Stability against breakup of charges (+3, −1, −1, −1) of masses (∞, 5, 2, 1) in a plane

Four point charges move in a continuous plane, with H = Σ pᵢ²/2mᵢ + Σᵢ<ⱼ qᵢqⱼ/rᵢⱼ and ħ = 1. Particles 1 to 4 have charges +3, −1, −1, −1 and masses ∞, 5, 2, 1. E is the bottom of the spectrum. Labels such as 12 name groups of particles. Is there a bound state, and by how much?

All bounds are rounded outwards (lower ones down, upper ones up). Percentages come from the printed numbers and, except the first trial function's, are rounded down.

By the HVZ theorem the continuum starts at the lowest breakup into two fragments. A trial energy proves binding only against lower bounds on those. A fragment with no attraction counts as 0, and a pair with attraction −g/r and ν = 1/mᵢ + 1/mⱼ has −2g²/ν. Triples are bounded below by a verified local energy (Barta) or by their pairs. Upper bounds come from Gaussians or from their own breakups. Rounded outwards:
12: g = 3, ν = 0.2, energy −90
13: g = 3, ν = 0.5, energy −36
14: g = 3, ν = 1, energy −18
123: [−108.775, −108.506], at least 20% below its pair 12
124: [−98.661, −98.467], at least 9.4% below its pair 12
134: [−45.772, −45.670], at least 26% below its pair 13

The breakups are:
fragments | their charges | energy
123 + 4 | +1, −1 | [−108.775, −108.506]
124 + 3 | +1, −1 | [−98.661, −98.467]
12 + 34 | +2, −2 | −90
134 + 2 | +1, −1 | [−45.772, −45.670]
13 + 24 | +2, −2 | −36
14 + 23 | +2, −2 | −18
234 + 1 | −3, +3 | 0
The lowest is 123 + 4. If the lowest breakup has oppositely charged fragments, their 1/r tail binds them. Here every breakup is of that type. So the system is bound whatever a trial function gives.

A first trial function is exp(−Σ aᵢⱼrᵢⱼ²), with a₁₂ = 350, a₁₃ = 27, a₁₄ = 1.9 and the rest zero. Its kinetic energy is Σaν ≈ (350 × 0.2 + 27 × 0.5 + 1.9 × 1) ≈ 85.4. Each ⟨1/r⟩ is √(2π/Ω), where Ω is the pair's resistance in a network of conductances aᵢⱼ: Ω₁₂ = 0.002857, Ω₁₃ = 0.03704, Ω₁₄ = 0.5263, Ω₂₃ = 0.03989, Ω₂₄ = 0.5292, Ω₃₄ = 0.5634. The potential energy is −3 × 46.90 − 3 × 13.02 − 3 × 3.455 + 12.55 + 3.446 + 3.340 ≈ −170.8. The total, about −85.4, is 21% short of −108.775.

Sums of such Gaussians, with every aᵢⱼ locally optimized as a random search adds terms, under a growing cap on their widths, give in ball arithmetic the upper bounds U. Margins are relative, and rounded down.
Gaussians | U | margin below −108.775 | below −108.506 (no proof) | seconds
1 | −85.4 | −21.5% | −21.3% | 0.01
3 | −103.7 | −4.67% | −4.43% | 0.05
8 | −109.5 | 0.666% | 0.916% | 0.2
20 | −110.956 | 2.00% | 2.25% | 0.8
60 | −111.356 | 2.37% | 2.62% | 2.3
200 | −111.398 | 2.41% | 2.66% | 9.6

U first passes −108.775 with eight Gaussians. The system is bound, by at least 2.62. A separate splitting of H into triples gives E ≥ −112.17, so the binding energy is at most 3.67.

In the last trial state (⟨1/r⟩ is rounded so as to raise the energy, and ⟨r⟩ is uncertified):
pairs | qᵢqⱼ | ⟨1/r⟩ | ⟨r⟩ | ⟨r⟩ of the pair alone
12 | −3 | 58.752 | 0.0344 | 0.0333
13 | −3 | 17.975 | 0.117 | 0.0833
14 | −3 | 5.7604 | 0.378 | 0.167
23 | +1 | 14.750 | 0.126 | –
24 | +1 | 5.4436 | 0.380 | –
34 | +1 | 4.4750 | 0.410 | –